Two strictly correlated electrons in a Gaussian cloud with a power-law core

In continuous three-dimensional space, two electrons have a density ρ that is the sum of a part ∝ (1 + r²/4)⁻⁴, holding 1.2, and a part ∝ exp(−r²/25), holding 0.8. Pairs at distance d repel with w = 1/d. V is the least mean repulsion of any plan, a joint distribution of the two positions with density ρ.

Bounds on the repulsion are rounded outwards (lower ones down, upper ones up). Gaps come from the printed numbers.

The distance is at most r₁ + r₂, with equality on opposite sides of the centre. Its mean is therefore at most ∫rρ ≈ 1.2·1.698 + 0.8·5.642 ≈ 6.551, and as w is falling and convex, V ≥ w(∫rρ) ≥ 0.152. Placing the second electron at −r₁ gives V ≤ ∫ρ/(4r) ≤ 0.300. Convexity also makes it best to match small radii with large ones, since swapping partners brings two distances closer together whenever one pair has both larger radii. With N(r) the mean number within r, the optimal plan has N(r₁) = t and N(r₂) = 2 − t, for t uniform in (0, 1). The two radii meet at r = 2.29.

To bound its energy, cut t into K equal slices. Since w is convex, a pair's mean repulsion in a slice is at least w at its mean distance (Jensen), and at most the chord of w there, drawn across all distances that the positions' ranges allow (w at the least, if they are unbounded). For K = 5, with the chords from unrounded radii:
t | inner radius | outer radius | mean distance | repulsion ≥ | ≤
0 to 0.2 | 0 to 0.825 | 7.20 to ∞ | 0.5925 + 8.868 | 0.1057 | 0.1389
0.2 to 0.4 | 0.825 to 1.14 | 5.52 to 7.20 | 0.989 + 6.31 | 0.1370 | 0.1396
0.4 to 0.6 | 1.14 to 1.45 | 4.17 to 5.52 | 1.30 + 4.83 | 0.1631 | 0.1662
0.6 to 0.8 | 1.45 to 1.81 | 3.04 to 4.17 | 1.623 + 3.579 | 0.1922 | 0.1962
0.8 to 1 | 1.81 to 2.29 | 2.29 to 3.04 | 2.032 + 2.631 | 0.2144 | 0.2182

Averaging over the slices, with the last upper bound standing for V in gap/V:
K | V ≥ | V ≤ | gap/V | time
1 | 0.152 | 0.438 | 175% | <0.01 s
2 | 0.160 | 0.214 | 33% | <0.01 s
5 | 0.16248 | 0.17182 | 5.7% | 0.01 s
20 | 0.16302 | 0.16401 | 0.61% | 0.04 s
100 | 0.163078 | 0.163177 | 0.061% | 0.2 s
500 | 0.1630838 | 0.1630972 | 0.0082% | 0.9 s

The dual certificate is the Kantorovich potential u, with u′(r) = w′(r + f), where f is the partner's radius, and u(∞) = 0. Then u(r₁) + u(r₂) − w(d) is greatest on the plan, where it equals 0.333, so V = ∫ρu − 0.333. Uncertified values:
r | N(r) | f | w(r + f) | u(r) | u(f)
0.27 | 0.010 | 11.73 | 0.083 | 0.332 | 0.085
0.48 | 0.050 | 9.59 | 0.099 | 0.330 | 0.102
0.73 | 0.149 | 7.782 | 0.117 | 0.327 | 0.123
0.99 | 0.300 | 6.29 | 0.137 | 0.323 | 0.148
1.2 | 0.437 | 5.26 | 0.155 | 0.318 | 0.170
1.5 | 0.630 | 3.99 | 0.182 | 0.310 | 0.205
1.7 | 0.744 | 3.32 | 0.199 | 0.302 | 0.230
2 | 0.890 | 2.65 | 0.215 | 0.289 | 0.258
2.4 | 1.037 | 2.18 | 0.218 | 0.270 | 0.281
3.6 | 1.306 | 1.61 | 0.192 | 0.219 | 0.306
5.5 | 1.597 | 1.15 | 0.150 | 0.164 | 0.319
7.8 | 1.852 | 0.727 | 0.117 | 0.123 | 0.327